Moment bounds for a ligand-centred triangle of three spin-1 ions, with a hole

The cluster has eight orbitals and nine electrons, with model parameters in eV:
- ions A, B and C: orbitals d₁ and d₂ at ε = −1.4; U = 4, J = 0.8
- ligand L: orbitals x and y at ε = 0; no interaction
Each atom has Σ εᵢnᵢ + U Σ nᵢ↑nᵢ↓, plus Kanamori's (U − 5J/2)nᵢnⱼ − 2J Sᵢ·Sⱼ + J(c†ᵢ↑c†ᵢ↓cⱼ↓cⱼ↑ + h.c.) for each pair of its orbitals. The hopping −t Σσ (c†ᵢσ cⱼσ + h.c.) has t = 0.8 for A(d₁)–L(x); t = −0.4 for B(d₁)–L(x) and C(d₁)–L(x); t = 0.69 for B(d₁)–L(y); t = −0.69 for C(d₁)–L(y).

E(S) is this finite model's lowest energy with total spin S, measured from −3.8 eV, the rounded minimum without hopping. Do high-degree operators on single atoms or bilinears between atoms give the better lower bound?

Bounds are rounded outwards (lower ones down, upper ones up). Gaps and percentages come from the printed numbers, and those marked ≤ are rounded up.

Writing n(s) for n electrons with spin s, the interacting atoms have these lowest energies at and near their fillings:
- A, B and C: 0(0) at 0; 1(1/2) at −1.4; 2(0) at 0.4; 2(1) at −1.2; 3(1/2) at 3.8

Without hopping, a lowest state has 1(1/2) on A, 2(1) on B, 2(1) on C and 4(0) on L, at −1.4 − 1.2 − 1.2. With it, numerical eigenvectors give E(1/2) ≤ −1.5229, E(3/2) ≤ −1.5181, E(5/2) ≤ −1.4276 and E(7/2) ≤ 0.0149. For certified lower bounds we minimize ⟨H⟩ over symmetric moments that make ⟨X†Y⟩ positive semidefinite for X and Y in one list for the whole cluster, in a state annihilated by Σnᵢ − 9, by the total Sᶻ − S and S⁺, and by operators that lead to an impossible sector. The list always has 1, c, c† and the bilinears within each atom.

One route adds the bilinears between atoms, which gives the D, Q and G conditions. The other makes each interacting atom's density matrix positive, and adds the spin-½ parts of its cubic operators c†cc and quintic ones c†c†ccc, with adjoints, in which just one orbital, a hopping one, appears an odd number of times. For example, with A's orbitals numbered in order, the commutator of c₁↑ with that atom's energy is −1.4c₁↑ + 4n₁↓c₁↑ + 1.6n₂↑c₁↑ + 2.4n₂↓c₁↑ − 0.8S⁻₂c₁↓ + 0.8c†₁↓c₂↓c₂↑. Spin dressing adds Sᶻc↑ + S⁻c↓, with an ion's spin and another atom's hopping electron.

constraints | moments for each S | seconds | E(1/2) ≥ | E(3/2) ≥ | E(5/2) ≥ | gap/|E(1/2)|
atomic density matrices | 279, 279, 279 | 0.6 | −3.149 | −2.812 | −2.220 | 107%
those + cubic | 471, 471, 471 | 0.9 | −1.769 | −1.748 | −1.541 | 16%
those + cubic + quintic | 855, 855, 855 | 2.5 | −1.765 | −1.746 | −1.539 | 16%
DQG | 822, 822, 822 | 4.0 | −1.649 | −1.5948 | −1.4277 | 8.3%
DQG + atomic density matrices | 837, 837, 837 | 6.8 | −1.633 | −1.5771 | −1.4277 | 7.2%
both routes | 1317, 1317, 1317 | 12 | −1.5819 | −1.5463 | −1.4277 | 3.9%
both + spin dressing | 1863, 1863, 1863 | 27 | −1.5394 | −1.5295 | −1.4277 | 1.1%

For the doublet, which hopping takes down to −1.52 eV, the atomic route leaves 1.9 times the gap that DQG does. The trial states put the quartet 4.8 meV above the doublet, but the best bracket on E(3/2) is 11.4 meV wide, so the table doesn't prove that order. These are some uncertified optimal moments for S = 1/2, each rounded on its own, where a hop is Σσ (c†c + h.c.).

mean of | first row | with cubic | DQG | last row | trial state, symmetrized
electrons in A(d₁) | 1.000 | 0.865 | 0.853 | 0.848 | 0.819
electrons in A(d₂) | 1.000 | 1.000 | 0.988 | 1.000 | 1.000
electrons in B(d₁) | 1.000 | 0.877 | 0.855 | 0.860 | 0.872
electrons in B(d₂) | 1.000 | 1.000 | 0.988 | 1.000 | 1.000
electrons in C(d₁) | 1.000 | 0.877 | 0.855 | 0.860 | 0.872
electrons in C(d₂) | 1.000 | 1.000 | 0.988 | 1.000 | 1.000
electrons in L(x) | 1.499 | 1.683 | 1.735 | 1.704 | 1.671
electrons in L(y) | 1.501 | 1.699 | 1.739 | 1.728 | 1.766
spin squared on A | 1.985 | 1.746 | 1.715 | 1.728 | 1.697
spin squared on B | 1.985 | 1.760 | 1.718 | 1.745 | 1.765
spin squared on C | 1.985 | 1.760 | 1.718 | 1.745 | 1.765
hop A(d₁)–L(x) | 1.415 | 0.978 | 0.842 | 0.871 | 0.941
hop B(d₁)–L(x) | −0.707 | −0.488 | −0.419 | −0.434 | −0.463
hop B(d₁)–L(y) | 1.224 | 0.819 | 0.722 | 0.711 | 0.641
hop C(d₁)–L(x) | −0.707 | −0.488 | −0.419 | −0.434 | −0.463
spin product of A and B | −0.730 | −0.686 | −0.646 | −0.597 | −0.276

Scaling every hopping changes the comparison as follows.

S | factor | E(S) ≤ | with cubic | gap | DQG | gap
1/2 | 0.25 | −0.2432 | −0.2754 | 13% | −0.594 | 144%
1/2 | 0.5 | −0.6159 | −0.7113 | 15% | −0.805 | 31%
1/2 | 2 | −3.8749 | −4.345 | 12% | −4.034 | 4.1%
1/2 | 4 | −10.1255 | −10.597 | 4.7% | −10.260 | 1.3%
3/2 | 0.25 | −0.2430 | −0.2727 | 12% | −0.589 | 142%
3/2 | 0.5 | −0.6152 | −0.7024 | 14% | −0.785 | 28%
3/2 | 2 | −3.8414 | −4.305 | 12% | −3.8937 | 1.4%
3/2 | 4 | −10.0608 | −10.512 | 4.5% | −10.0835 | 0.23%
5/2 | 0.25 | −0.22661 | −0.2391 | 5.5% | −0.22662 | ≤0.01%
5/2 | 0.5 | −0.57841 | −0.6228 | 7.7% | −0.57842 | ≤0.01%
5/2 | 2 | −3.53212 | −3.699 | 4.7% | −3.53214 | ≤0.01%
5/2 | 4 | −8.58430 | −8.744 | 1.9% | −8.58432 | ≤0.01%